Ising model on the fcc lattice of corners and face centres, with J₁, J₁′, W and h

The infinite fcc lattice of corners and face centres consists of the integer points (x, y, z) with no odd coordinate (type A) or two (type B), with metric R² = x² + y² + z². Each site has a spin σ = ±1, and H = Σ J σᵢσⱼ + Σ W σᵢσⱼσₖ − Σ h σᵢ, counting each pair once, with couplings labelled by symmetry class. W acts on every image of the equilateral triangle (0,0,0), (1,1,0), (1,0,1) (6 per site).

class | R² | example | pairs per site
1 | 2 | (0,0,0) to (1,1,0), A–B | 3
1′ | 2 | (1,1,0) to (1,0,1), B–B | 3

Bound the ground-state energy per site, E₀, for (J₁, J₁′, W, h) = (5, 4, −1, 1), (−8, 9, 3, 1) and (−5, −3, 1, 1).

With spatial averages M = ⟨σ⟩, C = ⟨σᵢσⱼ⟩ and T = ⟨σᵢσⱼσₖ⟩, the energy per site is E = 3J₁C₁ + 3J₁′C₁′ + 6WT − (1/4)hM_A − (3/4)hM_B. An inequality that holds in every state of a small cluster can be averaged over all the cluster's symmetry images. That makes it a linear constraint on these moments in any configuration, periodic or not. Below, a, b, c, … are the values on a cluster's sites, in order, and brackets give the classes of their pairs. Each step adds a constraint that the last optimum violates, and minimizes E again. The steps were picked from a wider search, with the final certificate known.

For (5, 4, −1, 1), E = −(1/4)M_A − (3/4)M_B + 15C₁ + 12C₁′ − 6T. Term by term, E ≥ −34 at the moments (M_A, M_B, C₁, C₁′, T) = (1, 1, −1, −1, 1).
On the pair a (1,1,0), b (1,0,1) [types BB; in class 1′], L₁ = ⟨(1−a)(1−b)⟩ = 1 − 2M_B + C₁′ ≥ 0. It was −2 at the last optimum; now linear programming gives E ≥ −133/4 at (1, 0, −1, −1, 1).
On (0,0,0), (1,1,0) [types AB; in class 1], L₂ = ⟨(1−a)(1−b)⟩ = 1 − M_A − M_B + C₁ ≥ 0. It was −1; now E ≥ −33 at (0, 0, −1, −1, 1).
On the equilateral triangle a (0,0,0), b (1,1,0), c (1,0,1) [types ABB; ab, ac in class 1; bc in 1′], ⟨(a+b+c)²⟩ = 3 + 4C₁ + 2C₁′ ≥ 1, as the sum is odd, so L₃ = 1 + 2C₁ + C₁′ ≥ 0. It was −2; now E ≥ −73/4 at (1, 0, 0, −1, 1).
On (1,1,0), (1,0,1), (0,1,1) [types BBB; all pairs in class 1′], (a+b+c)² ≥ 1 gives L₄ = 1 + 3C₁′ ≥ 0. It was −2; now E ≥ −46/3 at (1/3, 1/3, −1/3, −1/3, 1).
On (0,0,0), (1,1,0), (1,0,1) [types ABB; ab, ac in 1; bc in 1′; abc in T], L₅ = ⟨(1−a)(1−b)(1−c)⟩ = 1 − M_A − 2M_B + 2C₁ + C₁′ − T ≥ 0. It was −2; now E ≥ −59/4 at (−1, 0, −1/3, −1/3, 1).
On the sites of L₂, L₆ = ⟨(1+a)(1+b)⟩ = 1 + M_A + M_B + C₁ ≥ 0. It was −1/3; now E ≥ −44/3 at (−1/3, −1/3, −1/3, −1/3, 1).
On the regular tetrahedron a (0,0,0), b (1,1,0), c (1,0,1), d (0,1,1) [types ABBB; bc, bd, cd in class 1′; abc, abd, acd in T], ⟨(1−a)(1−b)(1−c)(1−d) + (1−a)(1+b)(1+c)(1+d)⟩ = 2 − 2M_A + 6C₁′ − 6T, so L₇ = 1 − M_A + 3C₁′ − 3T ≥ 0. It was −8/3; now E ≥ −11 at (−1, 1/3, −1/3, −1/3, 1/3).
The certificate is E + 11 = 6L₃ + (15/16)L₅ + (9/8)L₆ + (27/16)L₇ + (5/4)(1 + M_A), in which no term is negative. From above, a search of periodic cells suggests σ = −1 only where y ≡ 0 mod 2 (4-site cell). Per cell 8 of 12 and 8 of 12 pairs are antiparallel, which matches the optimum, so E₀ = −11.
Relative to the ordering energy (a uniformly random configuration’s energy minus this one’s), 11, the gap went 209%, 202%, 200%, 66%, 39%, 34%, 33%, 0, and dropping one constraint reopens it to 50% (L₃), 11% (L₅), 6.8% (L₆) or 33% (L₇). For general couplings the multipliers are 3J₁′ + 6W on L₃, (12J₁ − 24J₁′ − 48W + 3h)/16 on L₅, (12J₁ − 24J₁′ − 48W − 3h)/8 on L₆, (8J₁′ − 4J₁ − 16W − h)/16 on L₇ and (8J₁′ + 8W + h − 4J₁)/4 on (1 + M_A). Varying h alone, the proof holds for −4 ≤ h ≤ 4.

For (−8, 9, 3, 1), E = −(1/4)M_A − (3/4)M_B − 24C₁ + 27C₁′ + 18T. With L₁ to L₇, E ≥ −103/2 at (1, 1/3, 1, −1/3, −1).
On the sites of L₂, L₈ = ⟨(1−a)(1+b)⟩ = 1 − M_A + M_B − C₁ ≥ 0. It was −2/3; now E ≥ −154/3 at (1/3, 1/3, 1, −1/3, −1).
On the sites of L₃, (b+c−a)² ≥ 1 gives L₉ = 1 − 2C₁ + C₁′ ≥ 0. It was −4/3; now E ≥ −71/2 at (1, 1/3, 1/3, −1/3, −1).
On the sites of L₅, L₁₀ = ⟨(1+a)(1−b)(1−c)⟩ = 1 + M_A − 2M_B − 2C₁ + C₁′ + T ≥ 0. It was −2/3; now E ≥ −209/6 at (1/3, −1/3, 1/3, −1/3, −1).
On the regular tetrahedron a (0,0,0), b (1,1,0), c (1,0,1), d (0,1,1) [types ABBB; ab, ac, ad in 1; bc, bd, cd in 1′], ⟨(b+c+d−a+1)²⟩ = 5 − 2M_A + 6M_B − 6C₁ + 6C₁′ ≥ 1, so L₁₁ = 2 − M_A + 3M_B − 3C₁ + 3C₁′ ≥ 0. It was −4/3; now E ≥ −251/8 at (1, 1/6, 1/6, −1/3, −1).
On (0,0,0), (1,1,0), (1,0,1) [types ABB; bc in class 1′; abc in T], ⟨(1−a)(1−b)(1+c) + (1−a)(1+b)(1−c)⟩ = 2 − 2M_A − 2C₁′ + 2T, so L₁₂ = 1 − M_A − C₁′ + T ≥ 0. It was −2/3; now E ≥ −89/3 at (1/3, −1/9, 1/9, −1/3, −1).
On the sites of L₇, ⟨(1+a)(1−b)(1−c)(1−d) + (1+a)(1+b)(1+c)(1+d)⟩ = 2 + 2M_A + 6C₁′ + 6T, so L₁₃ = 1 + M_A + 3C₁′ + 3T ≥ 0. It was −8/3; now E ≥ −47/2 at (1, 1/3, 1/3, −1/3, −1/3).
The certificate is E + 47/2 = (3/8)L₁ + 12L₉ + (27/16)L₁₂ + (87/16)L₁₃ + 4(1 − M_A). Take σ = −1 only at (1,1,0), with periods (2,0,0), (0,2,0), (0,0,2) (4-site cell). Per cell 4 of 12 and 8 of 12 pairs are antiparallel, which matches the optimum, so E₀ = −47/2.
Relative to the ordering energy, 47/2, the gap went 119%, 118%, 51%, 48%, 34%, 26%, 0, and dropping one constraint reopens it to 26% (L₁₃). Dropping just L₁, L₉ or L₁₂ costs nothing. For general couplings the multipliers are 3h/8 on L₁, −3J₁/2 on L₉, (48W + 3h − 12J₁ − 24J₁′)/16 on L₁₂, (4J₁ + 8J₁′ + 16W − h)/16 on L₁₃ and J₁ + 2J₁′ − 2W on (1 − M_A). Varying h alone, the proof holds for 0 ≤ h ≤ 88. Above 88 the structure is beaten by σ = +1 everywhere, with moments (1, 1, 1, 1, 1).

For (−5, −3, 1, 1), E = −(1/4)M_A − (3/4)M_B − 15C₁ − 9C₁′ + 6T. With L₁ to L₁₃, E ≥ −29 at (−1, −1, 1, 1, −1).
The certificate is E + 29 = (3/8)L₁₀ + (5/8)L₁₂ + (57/4)(1 − C₁) + (35/4)(1 − C₁′) + 5(1 + T). Take σ = −1 everywhere. Per cell 0 of 12 and 0 of 12 pairs are antiparallel, which matches the optimum, so E₀ = −29.
Relative to the ordering energy, 29, dropping one constraint reopens the gap to 5.2% (L₁₀). Dropping just L₁₂ costs nothing. As M_A = −1 − L₁₂ + (1 − C₁′) + (1 + T), and M_A ≥ −1 always, any configuration within ε of E₀ has −1 ≤ M_A ≤ −1 + (1/5)ε.

The searches whose results were kept took 1 s.